The third gap of the optical superlattice −4 cos 2x − 5 cos 4x − 5 cos 6x

An atom on the infinite line has H = −d²/dx² + V with V = −4 cos 2x − 5 cos 4x − 5 cos 6x, of period π, in recoil units. Bound the gap between bands 3 and 4.

Bounds are rounded outwards (lower ones down, upper ones up). Percentages, and bounds on the gap for this V, come from the printed numbers.

V is even, so by Floquet theory gap n lies between the levels aₙ and bₙ that grow out of cos nx and sin nx. Here they are a₃ and b₃, of antiperiod π. Adding the amplitudes gives V ≥ v = −14.

a₃ is the second level among cos x, cos 3x, cos 5x, …, where
V cos x = −2 cos x − 4.5 cos 3x − 5 cos 5x − 2.5 cos 7x
V cos 3x = −4.5 cos x − 2.5 cos 3x − 2 cos 5x − 2.5 cos 7x − 2.5 cos 9x
V cos 5x = −5 cos x − 2 cos 3x − 2 cos 7x − 2.5 cos 9x − 2.5 cos 11x
V cos 7x = −2.5 cos x − 2.5 cos 3x − 2 cos 5x − 2 cos 9x − 2.5 cos 11x − 2.5 cos 13x
Twice the mean of f(H − E)g, for f and g up to cos 7x, is the matrix

  [−1 − E, −4.5, −5, −2.5]
  [−4.5, 6.5 − E, −2, −2.5]
  [−5, −2, 25 − E, −2]
  [−2.5, −2.5, −2, 49 − E]

At E = 8.57 its pivots in Gaussian elimination (exact in sign) are −9.57, 0.0460, 16.4 and −2.48. As two are negative, min–max gives a₃ < 8.57. On the omitted waves H − E ≥ q² + v − E, where q ≥ 9 is the wave number. So the Schur complement is at least the matrix minus Σ uuᵀ/(q² + v − E), with u each wave's column of couplings. For the lower bound take E = 8.47:

omitted | u | denominator
cos 9x | (0, −2.5, −2.5, −2) | 81 − 14 − 8.47 = 58.53
cos 11x | (0, 0, −2.5, −2.5) | 121 − 14 − 8.47 = 98.53
cos 13x | (0, 0, 0, −2.5) | 169 − 14 − 8.47 = 146.53

The entries that change are
(2, 2): −1.97 − 6.25/58.53 ≈ −2.076783
(2, 3): −2 − 6.25/58.53 ≈ −2.106783
(2, 4): −2.5 − 5/58.53 ≈ −2.585426
(3, 3): 16.53 − 6.25/58.53 − 6.25/98.53 ≈ 16.359785
(3, 4): −2 − 5/58.53 − 6.25/98.53 ≈ −2.148859
(4, 4): 40.53 − 4/58.53 − 6.25/98.53 − 6.25/146.53 ≈ 40.355573

The pivots become −9.47, 0.0615, 17.8 and 7.72. As only one is negative, a₃ ≥ 8.47.

b₃ is the second level among sin x, sin 3x, sin 5x, …, where
V sin x = 2 sin x + 0.5 sin 3x − 2.5 sin 7x
V sin 3x = 0.5 sin x + 2.5 sin 3x − 2 sin 5x − 2.5 sin 7x − 2.5 sin 9x
V sin 5x = −2 sin 3x − 2 sin 7x − 2.5 sin 9x − 2.5 sin 11x
V sin 7x = −2.5 sin x − 2.5 sin 3x − 2 sin 5x − 2 sin 9x − 2.5 sin 11x − 2.5 sin 13x
Up to sin 7x the matrix is

  [3 − E, 0.5, 0, −2.5]
  [0.5, 11.5 − E, −2, −2.5]
  [0, −2, 25 − E, −2]
  [−2.5, −2.5, −2, 49 − E]

At E = 11.03 its pivots are −8.03, 0.501, 5.99 and −1.83. As two are negative, b₃ < 11.03. For the lower bound take E = 10.85:

omitted | u | denominator
sin 9x | (0, −2.5, −2.5, −2) | 81 − 14 − 10.85 = 56.15
sin 11x | (0, 0, −2.5, −2.5) | 121 − 14 − 10.85 = 96.15
sin 13x | (0, 0, 0, −2.5) | 169 − 14 − 10.85 = 144.15

The entries that change are
(2, 2): 0.65 − 6.25/56.15 ≈ 0.53869
(2, 3): −2 − 6.25/56.15 ≈ −2.11131
(2, 4): −2.5 − 5/56.15 ≈ −2.58905
(3, 3): 14.15 − 6.25/56.15 − 6.25/96.15 ≈ 13.97369
(3, 4): −2 − 5/56.15 − 6.25/96.15 ≈ −2.15405
(4, 4): 38.15 − 4/56.15 − 6.25/96.15 − 6.25/144.15 ≈ 37.97040

The pivots become −7.85, 0.571, 6.16 and 0.874. As only one is negative, b₃ ≥ 10.85.

So 2.28 ≤ b₃ − a₃ ≤ 2.56. With other numbers of waves in each sector:

waves | a₃ | b₃ | uncertainty/gap | time
2 | [8.43, 8.61] | [9.0, 11.6] | 116% | 6 ms
3 | [8.46, 8.61] | [10.75, 11.24] | 27% | 2 ms
4 | [8.478, 8.569] | [10.85, 11.03] | 11% | 2 ms
5 | [8.49582, 8.49614] | [10.8861, 10.8917] | 0.25% | 2 ms
6 | [8.49583, 8.49604] | [10.88672, 10.88750] | 0.041% | 3 ms
7 | [8.495845, 8.495880] | [10.886785, 10.886868] | 0.0049% | 2 ms
8 | [8.49584767, 8.49584784] | [10.8867901, 10.8867921] | 9.1×10⁻⁵% | 2 ms

The gap therefore lies in [2.39094226, 2.39094443]. Against b₃ ≈ 10.8868, the upper bound from four waves, 11.0201, is 0.1333 too high and the lower one, 10.8555, is 0.0313 too low. Using the smallest denominator throughout would leave it 0.0344 too low. Aronszajn's projection of V − v on the same waves leaves it 0.0261 too low.

Perturbatively, a₃ − b₃ is about twice the amplitude for scattering from wave number −3 to 3. Keeping only forward steps:
−3 → −1 → 1 → 3: (−2)×(−2)×(−2)/(8×8) ≈ −0.125
−3 → −1 → 3: (−2)×(−2.5)/8 ≈ 0.625
−3 → 1 → 3: (−2.5)×(−2)/8 ≈ 0.625
−3 → 3: −2.5
Twice their sum is about −2.75, which is 1.15 times the true value.

Changing one amplitude:

amplitude of cos 6x | a₃ − b₃
5 | [6.23, 6.24]
0 | [1.93, 1.94]
−2.5 | [−0.223, −0.222]
−5 | [−2.40, −2.39]
−10 | [−6.76, −6.75]
−15 | [−11.2, −11.1]

The change of sign proves that gap 3 closes for some amplitude between −2.5 and 0.